Completing the square for a Coulomb-plus-linear potential in two dimensions

(a) A particle in two dimensions has H = −∇² + V with V = r − 4/r (ħ²/2m = 1). E₀ is its lowest energy with angular momentum ℓ = 3. Bound E₀ from below by factorizing H, and from above by a trial state.
(b) As in (a), with V = r − 10/r.
(c) As in (a), with V = r − 16/r.

Bounds are rounded outwards (lower ones down, upper ones up). Gaps, and the percentages by which bounds miss, come from the rounded numbers as printed.

(a) Writing ψ = r³e^(3iθ)f(r) makes f a radial function in 8 dimensions, with ∇²f = f″ + 7f′/r and weight r⁷.

For real W(r), integrating ‖f′ + Wf‖² by parts gives H = A†A + U, with A = d/dr + W and U = V + div W − W², where div W = W′ + 7W/r (it is enough to treat f that vanish near r = 0). As A†A ≥ 0, E₀ ≥ inf U, and a number lies under U if the difference can be written with no negative term.

With W = a, U = r − a² + (7a − 4)/r, and inf U is largest near a = 1.43. For W = 3/2,
  div W = 21/(2r) and W² = 9/4
  U = r − 9/4 + 13/(2r)
  r(U − 17/6) = r² − 61r/12 + 13/2 = (r − 61/24)² + 23/576 ≥ 0
so E₀ ≥ 17/6 > 2.8333.

Upper bound. The mean energy of any trial state is at least E₀. Take f = φ = r^(4/3) e^(−2r), so that f′/φ = 4/(3r) − 2. Averaging over the normalized φ², ⟨rⁿ⁺¹⟩/⟨rⁿ⟩ = (3n + 32)/12, so ⟨1/r²⟩ = 72/377, ⟨1/r⟩ = 12/29 and ⟨r⟩ = 8/3. Then
  kinetic = ⟨4 − 16/(3r) + 16/(9r²)⟩ = 4 − 64/29 + 128/377 = 804/377
  potential = ⟨r − 4/r⟩ = 8/3 − 48/29 = 88/87
and E₀ ≤ 804/377 + 88/87 = 3556/1131 < 3.1442.

So 2.8333 ≤ E₀ ≤ 3.1442, a gap of 14% of the kinetic energy (2.15). Numerically (uncertified) E₀ ≈ 3.13702. On the same scale the lower bound misses it by 14%, and the upper by 0.33%. In the numerical state, ⟨A†A⟩ makes up 15% of E₀ − 17/6 and ⟨U − 17/6⟩ the other 85%.

(b) With W = a, U = r − a² + (7a − 10)/r, and inf U is largest near a = 1.91. For W = 2,
  div W = 14/r and W² = 4
  U = r − 4 + 4/r
  rU = r² − 4r + 4 = (r − 2)² ≥ 0
so E₀ ≥ 0.

Upper bound. Take f = φ = r^(2/3) e^(−7r/3), so that f′/φ = 2/(3r) − 7/3. Averaging over the normalized φ², ⟨rⁿ⁺¹⟩/⟨rⁿ⟩ = (3n + 28)/14, so ⟨1/r²⟩ = 98/275, ⟨1/r⟩ = 14/25 and ⟨r⟩ = 2. Then
  kinetic = ⟨49/9 − 28/(9r) + 4/(9r²)⟩ = 49/9 − 392/225 + 392/2475 = 637/165
  potential = ⟨r − 10/r⟩ = 2 − 28/5 = −18/5
and E₀ ≤ 637/165 − 18/5 = 43/165 < 0.261.

So 0.000 ≤ E₀ ≤ 0.261, a gap of 6.9% of the kinetic energy (3.78). Numerically (uncertified) E₀ ≈ 0.2559. On the same scale the lower bound misses it by 6.8%, and the upper by 0.13%. In the numerical state, ⟨A†A⟩ makes up 10% of E₀ and ⟨U⟩ the other 90%.

(c) With W = a, U = r − a² + (7a − 16)/r, and inf U is largest near a = 2.55. For W = 5/2,
  div W = 35/(2r) and W² = 25/4
  U = r − 25/4 + 3/(2r)
  r(U + 61/16) = r² − 39r/16 + 3/2 = (r − 39/32)² + 15/1024 ≥ 0
so E₀ ≥ −61/16 = −3.8125.

Upper bound. Take f = φ = r^(1/4) e^(−11r/4), so that f′/φ = 1/(4r) − 11/4. Averaging over the normalized φ², ⟨rⁿ⁺¹⟩/⟨rⁿ⟩ = (2n + 17)/11, so ⟨1/r²⟩ = 121/195, ⟨1/r⟩ = 11/15 and ⟨r⟩ = 17/11. Then
  kinetic = ⟨121/16 − 11/(8r) + 1/(16r²)⟩ = 121/16 − 121/120 + 121/3120 = 2057/312
  potential = ⟨r − 16/r⟩ = 17/11 − 176/15 = −1681/165
and E₀ ≤ 2057/312 − 1681/165 = −20563/5720 < −3.5949.

So −3.8125 ≤ E₀ ≤ −3.5949, a gap of 3.3% of the kinetic energy (6.66). Numerically (uncertified) E₀ ≈ −3.59734. On the same scale the lower bound misses it by 3.2%, and the upper by 0.037%. In the numerical state, ⟨A†A⟩ makes up 7% of E₀ + 61/16 and ⟨U + 61/16⟩ the other 93%.